Consistent marginals for the spin-½ Heisenberg three-leg ladder

Each cell n ∈ ℤ has spins aₙ, bₙ and cₙ of length ½ (ħ = 1), and

H = Σₙ [aₙ·aₙ₊₁ + bₙ·bₙ₊₁ + cₙ·cₙ₊₁ + 2 (aₙ·bₙ + bₙ·cₙ)].

Bound the ground-state energy per cell, e, by requiring a cluster's density matrix to look translation invariant.

Gaps and percentages come from the printed, rounded numbers, unless stated otherwise.

On the consecutive sites a₁, b₁, c₁, a₂, b₂, c₂, a₃ (written a₁…a₃), sharing each term equally among its copies gives

K = (1/2) (a₁·a₂ + a₂·a₃) + b₁·b₂ + c₁·c₂ + a₁·b₁ + a₂·b₂ + b₁·c₁ + b₂·c₂,

whose translates add up to H. The sectors of K begin at −2.9453 for total spin ½ (14 multiplets), −2.173 for 3/2 (14), −0.704 for 5/2 (6) and 1.75 for 7/2 (1). So e ≥ −2.9453 (bounds are verified and rounded outwards). Averaged over translations, the true state has the same reduced density matrix (marginal) on a₁…a₂ and a₂…a₃, and minimizing ⟨K⟩ under that condition raises the bound to −2.8949. To see what matters, each row below requires one more operator to have the same mean on all its copies in the cluster. Each was picked for its gain and simplicity, from up to 13 tried at that step.

operator | copies' means in the previous optimal density matrix | e ≥ | part of the full gain so far | lost if only this row is dropped (from unrounded values)
bₙ·aₙ₊₁ | 0.217, 0.154 | −2.9333 | 24% | 64%
aₙ·bₙ | −0.480, −0.419 | −2.9265 | 37% | 58%
bₙ·cₙ | −0.408, −0.367 | −2.9139 | 62% | 44%
(aₙ·aₙ₊₁)(bₙ·cₙ) | 0.159, 0.223 | −2.9035 | 83% | under 0.1%
cₙ·aₙ₊₁ | −0.172, −0.213 | −2.9007 | 88% | 14%
aₙ·aₙ₊₁ | −0.341, −0.391 | −2.8959 | 98% | 10%

The multipliers of these conditions add terms that cancel between translates. Rounded, they give the certificate

K′ = 0.7 a₁·a₂ + 0.3 a₂·a₃ + b₁·b₂ + c₁·c₂ + 0.3 a₁·b₁ + 1.7 a₂·b₂ + 0.35 b₁·c₁ + 1.65 b₂·c₂ + 1.5 b₁·a₂ − 1.5 b₂·a₃ + 0.05 (a₁·a₂)(b₁·c₁) − 0.05 (a₂·a₃)(b₂·c₂) + 0.3 c₁·a₂ − 0.3 c₂·a₃.

The sectors of K′ begin at −2.8967 for total spin ½, −2.886 for 3/2, −1.328 for 5/2 and 1.75 for 7/2. So e ≥ −2.8967. The last row's −2.8959 uses the multipliers before rounding, and the full −2.8949 uses all the conditions, in separate certificates.

Matrix-product states of bond dimension χ give e ≤ −2.387 (χ = 2), −2.559 (χ = 4), −2.623 (χ = 8), −2.636 (χ = 16) and −2.638 (χ = 32). The best product state found has −1.750, so the correlation energy is about 0.888. The table's three lower bounds impose no condition, equal means for the terms of H, and equal marginals. The gap from the third to −2.638 is given relative to the correlation energy.

best cluster tried of each length | states | no condition | terms of H | marginals | gap | time
a₁…c₂ | 64 | −3.130 | −3.130 | −3.130 | 55% | 0.07 s
a₁…a₃ | 128 | −2.9453 | −2.933 | −2.8949 | 29% | 0.1 s
c₁…a₄ | 256 | −2.883 | −2.846 | −2.785 | 17% | 0.07 s
a₁…c₃ | 512 | −2.791 | −2.741 | −2.719 | 9.1% | 0.2 s
a₁…a₄ | 1024 | −2.819 | −2.741 | −2.709 | 8.0% | 0.5 s
a₁…b₄ | 2048 | −2.822 | −2.720 | −2.705 | 7.5% | 1 s
a₁…c₄ | 4096 | −2.788 | −2.709 | −2.705 | 7.5% | 10 s

Hence −2.705 ≤ e ≤ −2.638. The lower bound comes from the marginals on a₁…b₄, by a separate certificate that is not printed. On a₁…c₄, operators outside H close 6% of the gap left at −2.709.

uncertified mean | optimum on 7 spins | on 12 | trial state
aₙ·aₙ₊₁ | −0.372 | −0.340 | −0.310
bₙ·bₙ₊₁ | −0.322 | −0.226 | −0.208
cₙ·cₙ₊₁ | −0.538 | −0.340 | −0.310
aₙ·bₙ | −0.440 | −0.450 | −0.453
bₙ·cₙ | −0.392 | −0.450 | −0.453
bₙ·aₙ₊₁ | 0.203 | 0.197 | 0.184
(aₙ·aₙ₊₁)(bₙ·cₙ) | 0.187 | 0.195 | 0.178
cₙ·aₙ₊₁ | −0.191 | −0.219 | −0.202

The optimum has entropy 1.11 bits on a₁…a₃ but 2.13 on a₁…a₂, a drop that no translation-invariant state can have. On a₁…c₄ the drop is 1.5 bits.

With coefficient g on O = aₙ·bₙ + bₙ·cₙ, equal marginals within a₁…a₄ and freshly optimized trial states with χ ≤ 16 give:

g | e ≥ | e ≤ | product state | gap | ⟨O⟩ at the optimum | in the trial state
0.5 | −1.608 | −1.474 | −1.000 | 28% | −0.424 | −0.520
1 | −1.892 | −1.794 | −1.250 | 18% | −0.688 | −0.739
2 | −2.709 | −2.636 | −1.750 | 8.2% | −0.897 | −0.907
3 | −3.639 | −3.572 | −2.250 | 5.1% | −0.953 | −0.956
4 | −4.603 | −4.539 | −2.750 | 3.6% | −0.974 | −0.975